Classical Heisenberg spins on the hexagonal diamond lattice, with J₁, J₁′, J₂, J₂′ and J₃

The infinite hexagonal diamond lattice has sites (1,0,−1), (0,0,0), (0,0,3), (1,0,4), repeated with periods (1,1,0), (−1,2,0) and (0,0,8), with metric R² = 8x² + 8xy + 8y² + z². Each site has a classical unit vector S in three dimensions, and H = Σ J Sᵢ·Sⱼ, counting each pair once, with couplings labelled by symmetry class.

class | R² | example | pairs per site
1 | 9 | (1,0,−1) to (0,0,0), Δz = ±1 | 3/2
1′ | 9 | (0,0,0) to (0,0,3), Δz = ±3 | 1/2
2 | 24 | (0,0,0) to (1,1,0), Δz = 0 | 3
2′ | 24 | (0,0,0) to (1,0,4), Δz = ±4 | 3
3 | 25 | (0,0,−5) to (0,0,0) | 1/2

Bound the ground-state energy per site, E₀, for (J₁, J₁′, J₂, J₂′, J₃) = (−3, −2, 3, −2, 3), (−12, 9, 6, 3, 4), (20, 15, 3, 11, −5) and (5, 5, 1, 1, −3).

Decimal bounds are rounded outwards (lower ones down, upper ones up). Gaps come from the printed bounds.

The Luttinger–Tisza method relaxes |S| = 1 on every site to ⟨|S|²⟩ = 1 on average. The energy is then a quadratic form in Fourier modes, so E₀ ≥ min λ(k), where λ is the lowest eigenvalue of Λ = ½ Σ J e^(ik·r), summed over the separations r from one sublattice to another. Here k·r = ux + vy + wz, and the sublattices are those of (0,0,0), (0,0,3), (1,0,4) and (1,0,−1). The nonzero upper entries are
Λ₁₁ = Λ₂₂ = Λ₃₃ = Λ₄₄ = J₂(cos(2u−v) + cos(u+v) + cos(u−2v))
Λ₁₂ = Λ₃₄ = (1/2)J₁′ e^(3iw) + (1/2)J₃ e^(−5iw)
Λ₁₃ = Λ₂₄ = (1/2)J₂′(e^(i(u+4w)) + e^(i(u−4w)) + e^(i(−v+4w)) + e^(i(−v−4w)) + e^(i(−u+v+4w)) + e^(i(−u+v−4w)))
Λ₁₄ = (1/2)J₁(e^(i(u−w)) + e^(i(−v−w)) + e^(i(−u+v−w)))
Λ₂₃ = (1/2)J₁(e^(i(u+w)) + e^(i(−v+w)) + e^(i(−u+v+w)))

Symmetric points of the zone, with some exact eigenvalues, are:
k₁ = (0°, 0°, 0°): (3J₁ − J₁′ + 6J₂ − 6J₂′ − J₃)/2, (J₁′ + 6J₂ + J₃ − 3J₁ − 6J₂′)/2, (6J₂ + 6J₂′ − 3J₁ − J₁′ − J₃)/2, (3J₁ + J₁′ + 6J₂ + 6J₂′ + J₃)/2
k₂ = (0°, 0°, 22.5°)
k₃ = (120°, 0°, 0°): (−J₁′ − 3J₂ − J₃)/2 (×2), (J₁′ − 3J₂ + J₃)/2 (×2)
k₄ = (60°, −60°, 0°): (J₁ − J₁′ − 2J₂ − 2J₂′ − J₃)/2, (J₁′ + J₃ − J₁ − 2J₂ − 2J₂′)/2, (2J₂′ − J₁ − J₁′ − 2J₂ − J₃)/2, (J₁ + J₁′ − 2J₂ + 2J₂′ + J₃)/2
k₅ = (120°, 0°, 22.5°): (J₁′ − 3J₂ − J₃)/2 (×2), (J₃ − J₁′ − 3J₂)/2 (×2)
k₆ = (120°, 60°, 22.5°)

For (−3, −2, 3, −2, 3), in terms of each class's mean C = ⟨Sᵢ·Sⱼ⟩, the energy per site is E = −(9/2)C₁ − C₁′ + 9C₂ − 6C₂′ + (3/2)C₃ ≥ −22. A squared sum of the spins a, b, c, … of a cluster is never negative, and averaging it over the cluster's symmetry images constrains these means. Brackets give the classes of its pairs. Elaborate squares can do better than simple ones, but are listed only where they match the best bound from λ.
On the centred tetrahedron a (1,0,−4), b (1,0,−1), c (2,−1,0), d (0,0,0), e (1,1,0) [bc, bd, be in class 1; ab in 1′; cd, ce, de in 2; ac, ad, ae in 2′], L₁ = ⟨|b + c + d + e − a|²⟩ = 5 + 6C₁ − 2C₁′ + 6C₂ − 6C₂′ ≥ 0.
On the 5-site cluster a (1,0,−1), b (2,−1,0), c (0,0,0), d (1,1,0), e (1,0,4) [ab, ac, ad in 1; bc, bd, cd in 2; be, ce, de in 2′; ae in 3], L₂ = ⟨|b + c + d − a − e|²⟩ = 5 − 6C₁ + 6C₂ − 6C₂′ + 2C₃ ≥ 0.
On the sites of L₂, ⟨|2b + 2c + 2d − a − e|²⟩ = 14 − 12C₁ + 24C₂ − 12C₂′ + 2C₃, so L₃ = 7 − 6C₁ + 12C₂ − 6C₂′ + C₃ ≥ 0. So E + 7 = (1/8)L₁ + (3/8)L₂ + (1/2)L₃ + (3/4)(1 − C₁′) + (1/4)(1 + C₃) ≥ 0.
In floating point, λ = −1, 3.8522, −5, −6, −7, −5.9155 at the symmetric points. The least found is −7, at k₅.
Coplanar spins at azimuth k·r + φ on the site at r (one φ for each sublattice), with k = (120°, 0°, 22.5°), φ = (0°, −67.5°, 180°, 112.5°), all at polar angle 90° (as whenever none is given), have C = (0, 1, −1/2, 0, −1) and E = −7. So E₀ = −7. Relative to the size of the upper bound, the gaps were 214% (bonds) and 0 (squares). The lower bound used only ⟨|S|²⟩ = 1, so it holds for every mode. The uniform mode has eigenvalue −1, so at magnetization M, E ≥ −7 + 6M², and a field h ≥ 12, which adds −hM, saturates the spins.

For (−12, 9, 6, 3, 4), E = −18C₁ + (9/2)C₁′ + 18C₂ + 9C₂′ + 2C₃ ≥ −103/2.
On the regular tetrahedron a (2,−1,0), b (0,0,0), c (1,1,0), d (1,0,4) [ab, ac, bc in 2; ad, bd, cd in 2′], ⟨|2a + 2b + 2c + 3d|²⟩ = 21 + 24C₂ + 36C₂′, so L₄ = 7 + 8C₂ + 12C₂′ ≥ 0.
On the tetrahedron a (1,0,−1), b (2,−1,0), c (0,0,0), d (1,1,0) [ab, ac, ad in 1; bc, bd, cd in 2], ⟨|2b + 2c + 2d − 3a|²⟩ = 21 − 36C₁ + 24C₂, so L₅ = 7 − 12C₁ + 8C₂ ≥ 0. So E + 89/4 = (3/4)L₄ + (3/2)L₅ + (9/2)(1 + C₁′) + 2(1 + C₃) ≥ 0.
Here λ = −31/2, −0.1728, −31/2, −43/2, −23/2, −25/2 at the symmetric points. The least found is −89/4, at k = (70°, −10.2°, 0°).
Coplanar spins with k = (0°, −75.5°, 0°), φ = (0°, 180°, 180°, 0°) have C = (0.50025, −1, −0.12462, −0.50025, −1) and E ≤ −22.2499. So −89/4 ≤ E₀ ≤ −22.2499. The gaps were 131% (bonds) and 0.00045% (squares, at the level of rounding).

For (20, 15, 3, 11, −5), E = 30C₁ + (15/2)C₁′ + 9C₂ + 33C₂′ − (5/2)C₃ ≥ −82.
On the tetrahedron a (0,−1,−1), b (1,0,−1), c (0,0,0), d (0,0,3) [ac, bc in 1; cd in 1′; ab in 2; ad, bd in 2′], ⟨|a + b + c + d|²⟩ = 4 + 4C₁ + 2C₁′ + 2C₂ + 4C₂′, so L₆ = 2 + 2C₁ + C₁′ + C₂ + 2C₂′ ≥ 0. So E + 49 = 9L₆ + 12(1 + C₁) + (3/2)(1 − C₁′) + 15(1 + C₂′) + (5/2)(1 − C₃) ≥ 0.
Here λ = −49, −22.6228, −19/2, −19, −29/2, −17.1421 at the symmetric points. The least found is −49, at k₁.
Collinear spins with k = (0°, 0°, 0°), φ = (0°, 0°, 180°, 180°) have C = (−1, 1, 1, −1, 1) and E = −49. So E₀ = −49. The gaps were 67% (bonds) and 0 (squares).

For (5, 5, 1, 1, −3), E = (15/2)C₁ + (5/2)C₁′ + 3C₂ + 3C₂′ − (3/2)C₃ ≥ −35/2.
On the sites of L₆, L₇ = ⟨|a + b + 2c + d|²⟩ = 7 + 8C₁ + 4C₁′ + 2C₂ + 4C₂′ ≥ 0.
On (1,0,−1), (0,0,0), (1,0,4) [ab in 1; bc in 2′; ac in 3], ⟨|2a + b − c|²⟩ = 6 + 4C₁ − 2C₂′ − 4C₃, so L₈ = 3 + 2C₁ − C₂′ − 2C₃ ≥ 0.
On the sites of L₁, ⟨|a + 2b + c + d + e|²⟩ = 8 + 12C₁ + 4C₁′ + 6C₂ + 6C₂′, so L₉ = 4 + 6C₁ + 2C₁′ + 3C₂ + 3C₂′ ≥ 0. So E + 107/16 = (3/16)L₇ + (3/8)L₈ + (7/8)L₉ + (3/4)(1 − C₃) ≥ 0.
Here λ = −13/2, −11/2, −5/2, −7/2, −11/2, −5.7170 at the symmetric points. The least found is −6.5272, at k = (0°, 0°, 7.1°). A grid of N steps along each reciprocal period misses at most B(2π/N)²/8, where B sums bounds on Λ's second derivatives in those phases. With B = 4021/384, the grids N = 8, 64, 8192 (refined only where needed, in interval arithmetic) have the least λ = −6.5236, −6.5272, −6.5272, and so prove E₀ ≥ −7.34, −6.540, −6.5273, in 2 s.
Coplanar spins with k = (0°, 0°, 7.1°), φ = (0°, 23.2°, 180°, −156.8°) have C = (−0.96078, 0.71325, 1, −0.87965, 0.97705) and E ≤ −6.5272. So −6.5273 ≤ E₀ ≤ −6.5272. The gaps were 168% (bonds), 2.5% (squares) and 0.0015% (Luttinger–Tisza, all from the grid and rounding).